Consistent marginals for the spin-(3/2, ½) Heisenberg sawtooth chain with a field along z

Each cell n ∈ ℤ has spins aₙ and bₙ of lengths 3/2 and ½ (ħ = 1), and

H = Σₙ [aₙ·bₙ + bₙ·aₙ₊₁ + 0.5 aₙ·aₙ₊₁ − 0.5 (aᶻₙ + bᶻₙ)].

Bound the ground-state energy per cell, e, by requiring a cluster's density matrix to look translation invariant.

Gaps and percentages come from the printed, rounded numbers, unless stated otherwise.

On the consecutive sites a₁, b₁, a₂, b₂ (written a₁…b₂), sharing each term equally among its copies gives

K = (1/2) (a₁·b₁ + a₂·b₂ + a₁·a₂) + b₁·a₂ − (1/4) (aᶻ₁ + aᶻ₂ + bᶻ₁ + bᶻ₂),

whose translates add up to H. The lowest sectors of K begin at −2.604 for total Sᶻ = −1 (12 states), −2.854 for 0 (14) and −3.104 for 1 (12). So e ≥ −3.104 (bounds are verified and rounded outwards). Averaged over translations, the true state has the same reduced density matrix (marginal) on a₁b₁ and a₂b₂, and minimizing ⟨K⟩ under that condition raises the bound to −2.390. To see what matters, each row below requires one more operator to have the same mean on all its copies in the cluster. Each was picked for its gain and simplicity, from up to 13 tried at that step.

operator | copies' means in the previous optimal density matrix | e ≥ | part of the full gain so far | lost if only this row is dropped (from unrounded values)
aₙ·bₙ | 0.62, −1.03 | −2.603 | 70% | 68%
bᶻₙ | −0.14, 0.49 | −2.457 | 91% | 16%
(aᶻₙ)²bᶻₙ | 0.18, −0.11 | −2.412 | 97% | 8%
aᶻₙ | 0.58, −0.14 | −2.396 | 99% | 2%

The multipliers of these conditions add terms that cancel between translates. Rounded, they give the certificate

K′ = 0.9 a₁·b₁ + 0.1 a₂·b₂ + b₁·a₂ + 0.5 a₁·a₂ − 0.2 aᶻ₁ − 0.3 aᶻ₂ − 0.8 bᶻ₁ + 0.3 bᶻ₂ + 0.2 (aᶻ₁)²bᶻ₁ − 0.2 (aᶻ₂)²bᶻ₂.

The lowest sectors of K′ begin at −2.401 for total Sᶻ = −1, −2.4092 for 0 and −2.374 for 1. So e ≥ −2.410. The last row's −2.396 uses the multipliers before rounding, and the full −2.390 uses all the conditions, in separate certificates.

Matrix-product states of bond dimension χ give e ≤ −1.887 (χ = 2), −2.007 (χ = 4), −2.026 (χ = 8), −2.033 (χ = 16) and −2.035 (χ = 32). The best product state found has −1.438, so the correlation energy is about 0.597. The table's three lower bounds impose no condition, equal means for the terms of H, and equal marginals. The gap from the third to −2.035 is given relative to the correlation energy.

best cluster tried of each length | states | no condition | terms of H | marginals | gap | time
a₁b₁a₂ | 32 | −2.469 | −2.469 | −2.469 | 73% | 0.3 s
a₁…b₂ | 64 | −3.104 | −2.452 | −2.390 | 59% | 0.06 s
a₁…a₃ | 256 | −2.297 | −2.152 | −2.123 | 15% | 0.2 s
a₁…b₃ | 512 | −2.678 | −2.152 | −2.110 | 13% | 0.5 s
b₁…b₄ | 1024 | −2.615 | −2.152 | −2.103 | 11% | 3 s

Hence −2.103 ≤ e ≤ −2.035. The lower bound comes from the marginals on b₁…b₄, by a separate certificate that is not printed. On b₁…b₄, operators outside H close 42% of the gap left at −2.152.

uncertified mean | optimum on 4 spins | on 7 | trial state
aₙ·bₙ | −0.599 | −0.534 | −0.535
bₙ·aₙ₊₁ | −0.370 | −0.534 | −0.535
aₙ·aₙ₊₁ | −2.759 | −1.820 | −1.679
aᶻₙ | 0.068 | 0.270 | 0.289
bᶻₙ | 0.013 | −0.020 | −0.039
(aᶻₙ)²bᶻₙ | 0.051 | 0.013 | 0.019

The optimum has entropy 0.64 bits on a₁…b₂ but 2.72 on a₁b₁, a drop that no translation-invariant state can have. On b₁…b₄ the drop is 0.50 bits.

With coefficient g on O = aᶻₙ + bᶻₙ, equal marginals within a₁…b₃ and freshly optimized trial states with χ ≤ 16 give:

g | e ≥ | e ≤ | product state | gap | ⟨O⟩ at the optimum | in the trial state
−0.25 | −2.061 | −1.979 | −1.391 | 14% | 0.136 | 0.127
−0.5 | −2.110 | −2.033 | −1.438 | 13% | 0.260 | 0.250
−0.75 | −2.196 | −2.144 | −1.516 | 8.3% | 0.419 | 0.500
−1 | −2.310 | −2.269 | −1.625 | 6.4% | 0.487 | 0.500
−1.5 | −2.590 | −2.549 | −1.938 | 6.7% | 0.650 | 0.678